BeB⁸⁺ at a bond length of 3, lowest δ state: a lower bound from the local energy, built term by term

An electron moves around two fixed nuclei on the z axis: A, of charge 5, at z = −1.5, and B, of charge 4, at z = 1.5. The boron nucleus is A, not B. The electron's distances are a from A and b from B. E is the lowest level with angular momentum 2 about the z axis. In atomic units, without the constant Coulomb energy between A and B,
  H = −∇²/2 + V, with V = −5/a − 4/b.
A large variational calculation gives E ≈ −2.66409 (computed), and the continuum for this symmetry starts at 0. The task is to prove a lower bound without a basis set.

The configurations are |a − b| ≤ 3 ≤ a + b. Let c = (a² + b² − 9)/(2ab), the cosine of the angle between the directions to A and B. The lowest state is unique and has no nodes beyond those that its symmetry forces, so it is χ times a function of a and b, where χ = (x + iy)². As ∇²χ = 0, ∇²(χf) = χΔf, where Δf = ∇²f + 2∇χ·∇f/χ. Then
  |∇a|² = 1, |∇b|² = 1, ∇a·∇b = c, Δa = 6/a, Δb = 6/b.

The local energy of φ = χ exp(−S) is
  W = Hφ/φ = V + ΔS/2 − |∇S|²/2.
For any state ψ of this form, integration by parts gives ⟨ψ|H − W|ψ⟩ = ∫|∇ψ − ψ∇φ/φ|²/2 ≥ 0, so E ≥ inf W (Barta's inequality). Here S must be finite inside the region. It may have cusps, but no kink across a surface, which would add a delta function to W. W is concave in the coefficients of S, so optimizing them is a convex problem with one constraint for each configuration, and only a few constraints are active. Adding a multiple of f to S changes W at the rate Δf/2 − ∇S·∇f. It can raise the best bound by at most its coefficient times the sum of these rates, weighted by the active constraints' Lagrange multipliers. Limits are for ε → 0⁺. Where W diverges, the constraint is that its leading coefficient is not negative, and the rates are those of that coefficient. The rates use the printed coefficients. Multipliers and optimized values are only computed. The multipliers add up to 1, apart from those where W diverges, and negligible ones are left out. “Proved” means that W ≥ the bound, with its denominators cleared, was verified rigorously for all configurations by Bernstein subdivision. Proved bounds are rounded down, and the gaps and their percentages come from the bounds and E as printed.

Start with S = αa + βb, for which
  W = (3α − 5)/a + (3β − 4)/b − α²/2 − β²/2 − αβc.
With β = 1.34 and α = 1.67, E ≥ −4.54 is proved, which leaves a gap of 1.9 to the computed E.
At the optimum, the active constraints are:
  (1) a = 2, b = 5 (on the axis, on the side of A): W = −α²/2 − αβ − β²/2 + 3α/2 + 3β/5 − 33/10, multiplier 1
  (2) a = 3 + ε, b = ε (at B): εW → 3β − 4, multiplier 0.8
  (3) a = ε, b = 3 + ε (at A): εW → 3α − 5, multiplier 0.5
Constraint (1) lies on a = b − 3, where
  W = (3β − 4)/b − (α + β)²/2 + (3α − 5)/(b − 3).

Each new term comes from a scan of simple ones, with constants sized from the variational wave function. Every candidate in turn is added, with all the coefficients roughly optimized, and one is picked by how much of the gap it closes, with a penalty for a long Δf. The other candidates shown are sampled afterwards, favouring those that gain, but leaving out any that beat it or nearly tie. Pairs of the candidates shown are tried too, though some may be skipped. A pair is kept only if it looks clearly better than those tried that include the term picked and have no tiny coefficient. The search also tries dropping a term that it added earlier, or changing any constant in it. These tries are reported only when they are adopted.

Round 1. About 30 candidates are tried for a term γf, including these:
  f = b²/(3 + b²), Δf = 18(7 + b²)/(3 + b²)³.
  f = (a − b)²/(5 + (a − b)²), Δf = 10(45 − 62a² + 124ab − 62b² − 3a⁴ + 12a³b − 18a²b² + 12ab³ − 3b⁴)/(ab(5 + a² − 2ab + b²)³).
  f = ln(2 + a), Δf = 6/(a(2 + a)) − 1/(2 + a)².
  f = (a − b)², Δf = 28 − 12a/b − 12b/a − 4c.
One more from the sample is left out, because its weighted sum of rates is unreliable.
With all the coefficients optimized again:
  f | rates at (1), (2), (3) | weighted sum | best γ | bound
  b²/(3 + b²) | −0.10, 0, 0 | −0.1 | no gain (meaning under about 1% of what is left to gain)
  (a − b)²/(5 + (a − b)²) | −0.14, −0.46, −0.46 | −0.74 | −2.2 | −3.24
  ln(2 + a) | −0.41, 0, 1.5 | 0.34 | no gain
  (a − b)² | −5.4, −18, −18 | −29 | −0.098 | −2.73
Keep (a − b)², so that S = αa + βb + γ(a − b)².
With γ = −0.1, β = 0.8 and α = 1.28, E ≥ −2.732 is proved, which leaves a gap of 0.068.
At the optimum, the active constraints are:
  (1) a = 1.64, b = 3.14 (on the side of A): multiplier 0.93
  (2) a = 3.77, b = 1.03 (on the side of B): multiplier 0.07

Round 2. About 25 candidates are tried for a term δf, including these:
  f = ln(2 + (a − b)²), Δf = 12(a − b)/(a(2 + (a − b)²)) − 12(a − b)/(b(2 + (a − b)²)) + 4(1 − c)/(2 + (a − b)²) + 8(a − b)²(c − 1)/(2 + (a − b)²)².
  f = ln(3 + b²), Δf = 14/(3 + b²) − 4b²/(3 + b²)².
  f = ln(5 + a − b), Δf = 6/(a(5 + a − b)) − 6/(b(5 + a − b)) + 2(c − 1)/(5 + a − b)².
  f = ln(1 + a), Δf = 6/(a(1 + a)) − 1/(1 + a)².
  f = a², Δf = 14. It makes ε²W → −2δ² at a = 1/ε + 3, b = 1/ε, so δ = 0.
  f = ab/(a + b), Δf = −6(3ab − a⁴ − a³b − ab³ − b⁴)/(ab(a + b)³).
With all the coefficients optimized again:
  f | rates at (1), (2) | weighted sum | best δ | bound
  ln(2 + (a − b)²) | −0.14, −1.2 | −0.21 | −0.087 | −2.714
  ln(3 + b²) | −0.085, 0.61 | −0.036 | −0.53 | −2.716
  ln(5 + a − b) | −0.0061, −0.26 | −0.024 | −1.0 | −2.706
  ln(1 + a) | −0.043, −0.24 | −0.057 | −0.34 | −2.714
  ab/(a + b) | −0.060, 0.47 | −0.023 | −0.14 | −2.728
Keep ln(5 + a − b), so that S = αa + βb + γ(a − b)² + δ ln(5 + a − b).
With δ = −1, γ = −0.121, β = 0.56 and α = 1.49, E ≥ −2.707 is proved, which leaves a gap of 0.043.
At the optimum, the active constraints are:
  (1) a = 1.76, b = 3.03 (on the side of A): multiplier 0.85
  (2) a = 3.5, b = 1.3 (on the side of B): multiplier 0.1
  (3) a = 0.9, b = 3.9 (on the axis, on the side of A): multiplier 0.05

Round 3. About 25 candidates are tried for a term ηf, including these:
  f = a²/(20 + a²), Δf = 14/(20 + a²) − 22a²/(20 + a²)² + 8a⁴/(20 + a²)³.
  f = ln(0.5 + (a − b)²), Δf = 12(a − b)/(a(0.5 + (a − b)²)) − 12(a − b)/(b(0.5 + (a − b)²)) + 4(1 − c)/(0.5 + (a − b)²) + 8(a − b)²(c − 1)/(0.5 + (a − b)²)².
  f = a²/(2 + a²), Δf = 4(14 + 3a²)/(2 + a²)³.
  f = ab/(5 + ab), Δf = −5(45 − 35a² − 9ab − 35b² − 3a³b − 3ab³)/(ab(5 + ab)³).
  f = 1/(a + b), Δf = −6/(a(a + b)²) − 6/(b(a + b)²) + 4(1 + c)/(a + b)³.
With all the coefficients optimized again:
  f | rates at (1), (2), (3) | weighted sum | best η | bound
  a²/(20 + a²) | 0.019, −0.095, 0.15 | 0.014 | 0.64 | −2.701
  ln(0.5 + (a − b)²) | −0.36, −1.2, −1.6 | −0.51 | −0.0081 | −2.702
  a²/(2 + a²) | −0.11, −0.067, 0.55 | −0.073 | −0.22 | −2.694
  ab/(5 + ab) | −0.054, −0.0023, 0.15 | −0.039 | −0.16 | −2.701
  1/(a + b) | 0.023, 0.028, 0.036 | 0.024 | 0.72 | −2.689
Keep 1/(a + b), so that S = αa + βb + γ(a − b)² + δ ln(5 + a − b) + η/(a + b).
With η = 0.7, δ = −1, γ = −0.1204, β = 0.591 and α = 1.523, E ≥ −2.69 is proved, which leaves a gap of 0.026.
At the optimum, the active constraints are:
  (1) a = 1.89, b = 3.15 (on the side of A): multiplier 0.78
  (2) a = 3.6, b = 1.4 (on the side of B): multiplier 0.11
  (3) a = 0.85, b = 2.15 (between A and B, on the side of A): multiplier 0.06
  (4) a = 1, b = 4 (on the axis, on the side of A): multiplier 0.05
Constraint (3) lies on a = 1.5 + 0.5ℓ, b = 1.5 − 0.5ℓ for some ℓ, where
  W = 4γ + 2(9α − η − 15)/(3(3 + ℓ)) + 12γℓ/(3 + ℓ) + 6δ/((3 + ℓ)(5 + ℓ)) + 2(9β − η − 12)/(3(3 − ℓ)) − 12γℓ/(3 − ℓ) − 6δ/((3 − ℓ)(5 + ℓ)) − 2δ/(5 + ℓ)² − (α − β + 4γℓ + 2δ/(5 + ℓ))²/2.

Round 4. About 25 candidates are tried for a term ζf, including these:
  f = ln(3 + b²).
  f = (a − b)⁴, Δf = 24(a − b)³/a − 24(a − b)³/b + 24(1 − c)(a − b)².
  f = a². It makes ε²W → −2ζ² at a = 1/ε + 3, b = 1/ε, so ζ = 0.
  f = (a − b)²/(2 + (a − b)²), Δf = 4(18 − 41a² + 82ab − 41b² − 3a⁴ + 12a³b − 18a²b² + 12ab³ − 3b⁴)/(ab(2 + a² − 2ab + b²)³).
The rates are left out, because not all their weighted sums are reliable.
With all the coefficients optimized again:
  f | best ζ | bound
  ln(3 + b²) | −0.20 | −2.6879
  (a − b)⁴ | −0.00073 | −2.6878
  (a − b)²/(2 + (a − b)²) | −0.031 | −2.6840
Keep (a − b)²/(2 + (a − b)²), so that S = αa + βb + γ(a − b)² + δ ln(5 + a − b) + η/(a + b) + ζ(a − b)²/(2 + (a − b)²).
With ζ = −0.03, η = 0.7, δ = −0.86, γ = −0.115, β = 0.63 and α = 1.484, E ≥ −2.6849 is proved, which leaves a gap of 0.021.

In all, S = 1.484a + 0.63b − 0.115(a − b)² − 0.86 ln(5 + a − b) + 0.7/(a + b) − 0.03(a − b)²/(2 + (a − b)²)
gives E ≥ −2.6849. The gap is 1.1% of the first one, and 0.78% of the binding energy. Optimized, all the terms give −2.684, and leaving out one that was added earlier would give:
  without (a − b)²: −2.809
  without ln(5 + a − b): −2.700
  without 1/(a + b): −2.701